A Lovász matrix for seven Pauli strings on four qubits

Each site has a spin ½ with Pauli matrices X, Y, Z, and a string is a product of these. Enclose the lowest eigenvalue E₀ of
  (a) H = −3Z₂ − Z₁X₄ − 3Z₁Z₄ − 3X₂Z₄ − Y₂Y₄ − 3Z₃Y₄ + Y₁Y₂X₄
  (b) H = 2Z₂ − Z₁X₄ − 2Z₁Z₄ − X₂Z₄ + 2Y₂Y₄ − 2Z₃Y₄ + 2Y₁Y₂X₄

Bounds are rounded outwards (lower ones down, upper ones up). Percentages come from the rounded numbers as printed.

(a) These terms anticommute:
  Z₂ with X₂Z₄, Y₂Y₄, Y₁Y₂X₄
  Z₁X₄ with Z₁Z₄, X₂Z₄, Y₂Y₄, Z₃Y₄, Y₁Y₂X₄
  Z₁Z₄ with Y₂Y₄, Z₃Y₄
  X₂Z₄ with Z₃Y₄
  Y₂Y₄ with Y₁Y₂X₄
  Z₃Y₄ with Y₁Y₂X₄
On any set of mutually anticommuting strings P, Σ⟨P⟩² ≤ 1, because the operator Σ⟨P⟩P has the mean Σ⟨P⟩² and squares to that same number. These inequalities can be added with weights. The weighted sets
  3 × {Z₂, X₂Z₄}
  2 × {Z₂, Y₂Y₄, Y₁Y₂X₄}
  4 × {Z₁X₄, Z₁Z₄, Z₃Y₄}
  1 × {Z₁X₄, X₂Z₄, Z₃Y₄}
add up to 5⟨Z₂⟩² + 5⟨Z₁X₄⟩² + 4⟨Z₁Z₄⟩² + 4⟨X₂Z₄⟩² + 2⟨Y₂Y₄⟩² + 5⟨Z₃Y₄⟩² + 2⟨Y₁Y₂X₄⟩² ≤ 10. By Cauchy–Schwarz, with each squared coupling divided by its coefficient in that sum,
  ⟨H⟩² ≤ 10·(9/5 + 1/5 + 9/4 + 9/4 + 1/2 + 9/5 + 1/2) = 93,
so E₀ ≥ −√93 ≥ −9.6437.

The strings X₂Z₄, Z₂, Y₂Y₄, Z₁Z₄, Z₃Y₄ form an odd cycle in which only neighbours anticommute, so such sets need not be optimal. Write H = Σ hₖPₖ, in the order of H's terms. For a real symmetric N ⪰ 0, the operator Σ NₖₗPₖPₗ is a sum of squares, and the entries of anticommuting pairs drop out of it. With Nₖₗ = −5hₖhₗ for commuting pairs, take N =
  [49, −15, −45, 11, 14, −45, −30]
  [−15, 5, 14, −4, −4, 14, 9]
  [−45, 14, 63, −45, −2, 37, 15]
  [11, −4, −45, 61, −15, −3, 15]
  [14, −4, −2, −15, 11, −15, −15]
  [−45, 14, 37, −3, −15, 43, 31]
  [−30, 9, 15, 15, −15, 31, 28]
It is positive semidefinite, since
  xᵀNx = (1/5)(−15x₁ + 5x₂ + 14x₃ − 4x₄ − 4x₅ + 14x₆ + 9x₇)² + (1/4)(4x₁ − 3x₃ − x₄ + 2x₅ − 3x₆ − 3x₇)² + (1/620)(−89x₃ + 149x₄ − 46x₅ + 31x₆ + 71x₇)² + (1/341)(−35x₃ + 68x₄ − 16x₅ + 22x₇)² + (1/319)(27x₃ − 38x₄ + 29x₅)² + (1/609)(42x₃ − 43x₄)² + (13/21)x₄².
All cross terms cancel in 5H² + Σ NₖₗPₖPₗ = 5·39 + 260. So H² ≤ 91 and E₀ ≥ −√91 ≥ −9.5394.

For an upper bound, take these blocks side by side (unnormalized, with Z = 1 on ↑):
  7|↑↑↑⟩ + (1 + 2i)|↑↑↓⟩ + (3 + i)|↑↓↑⟩ − |↑↓↓⟩ + 2i|↓↑↑⟩ + (−6 − i)|↓↑↓⟩ − |↓↓↑⟩ + 3|↓↓↓⟩ on sites 1, 2 and 4, with ⟨Z₂⟩ = 37/58, ⟨Y₄⟩ = 27/58, ⟨Z₁X₄⟩ = 9/58, ⟨Z₁Z₄⟩ = 47/58, ⟨X₂Z₄⟩ = 20/29, ⟨Y₂Y₄⟩ = 9/29, ⟨Y₁Y₂X₄⟩ = −39/58
  |↑⟩ on site 3, with ⟨Z₃⟩ = 1
A term's mean is the product of its parts' means in the blocks. This gives ⟨H⟩ = −3·(37/58) − 9/58 − 3·(47/58) − 3·(20/29) − 9/29 − 3·(27/58) − 39/58 = −519/58 ≤ −8.9482.

Hence −9.5394 ≤ E₀ ≤ −8.9482, a gap of 6.6% of the trial energy's depth below the spectrum's mean (at 0). Numerically (uncertified) E₀ ≈ −9.0302, so the lower bound has 86% of the slack.

(b) The weighted sets
  3 × {Z₂, Y₂Y₄, Y₁Y₂X₄}
  2 × {Z₁X₄, Z₁Z₄, Z₃Y₄}
  1 × {Z₁X₄, X₂Z₄, Z₃Y₄}
add up to 3⟨Z₂⟩² + 3⟨Z₁X₄⟩² + 2⟨Z₁Z₄⟩² + ⟨X₂Z₄⟩² + 3⟨Y₂Y₄⟩² + 3⟨Z₃Y₄⟩² + 3⟨Y₁Y₂X₄⟩² ≤ 6. By Cauchy–Schwarz,
  ⟨H⟩² ≤ 6·(4/3 + 1/3 + 4/2 + 1 + 4/3 + 4/3 + 4/3) = 52,
so E₀ ≥ −2√13 ≥ −7.2112.

With Nₖₗ = −5hₖhₗ for commuting pairs, take N =
  [18, 10, 20, 3, 16, 20, 21]
  [10, 6, 11, 2, 9, 11, 12]
  [20, 11, 32, −10, 13, 19, 20]
  [3, 2, −10, 21, 10, 9, 10]
  [16, 9, 13, 10, 17, 20, 21]
  [20, 11, 19, 9, 20, 25, 26]
  [21, 12, 20, 10, 21, 26, 28]
It is positive semidefinite, since
  xᵀNx = (1/6)(10x₁ + 6x₂ + 11x₃ + 2x₄ + 9x₅ + 11x₆ + 12x₇)² + (1/12)(4x₁ + 5x₃ − x₄ + 3x₅ + 5x₆ + 3x₇)² + (1/44)(−19x₃ + 29x₄ + 11x₅ + 9x₆ + 9x₇)² + (1/110)(7x₃ − 2x₄ + 10x₆ + 10x₇)² + (1/2)(x₄ + x₇)² + (3/5)(−x₃ + x₄)² + (1/2)x₃².
All cross terms cancel in 5H² + Σ NₖₗPₖPₗ = 5·22 + 147. So H² ≤ 257/5 and E₀ ≥ −7.1694.

For an upper bound, take these blocks side by side:
  (3 + 2i)|↑↑↑⟩ − |↑↑↓⟩ + 6|↑↓↑⟩ + (2 + 2i)|↑↓↓⟩ + |↓↑↑⟩ − 3|↓↑↓⟩ + (1 − 2i)|↓↓↑⟩ + (5 + 3i)|↓↓↓⟩ on sites 1, 2 and 4, with ⟨Z₂⟩ = −59/107, ⟨Y₄⟩ = 54/107, ⟨Z₁X₄⟩ = 26/107, ⟨Z₁Z₄⟩ = 77/107, ⟨X₂Z₄⟩ = 72/107, ⟨Y₂Y₄⟩ = −48/107, ⟨Y₁Y₂X₄⟩ = −72/107
  |↑⟩ on site 3, with ⟨Z₃⟩ = 1
This gives ⟨H⟩ = 2·(−59/107) − 26/107 − 2·(77/107) − 72/107 + 2·(−48/107) − 2·(54/107) + 2·(−72/107) = −718/107 ≤ −6.7102.

Hence −7.1694 ≤ E₀ ≤ −6.7102, a gap of 6.8% of the trial energy's depth below the spectrum's mean (at 0). Numerically E₀ ≈ −6.7791, so the lower bound has 85% of the slack.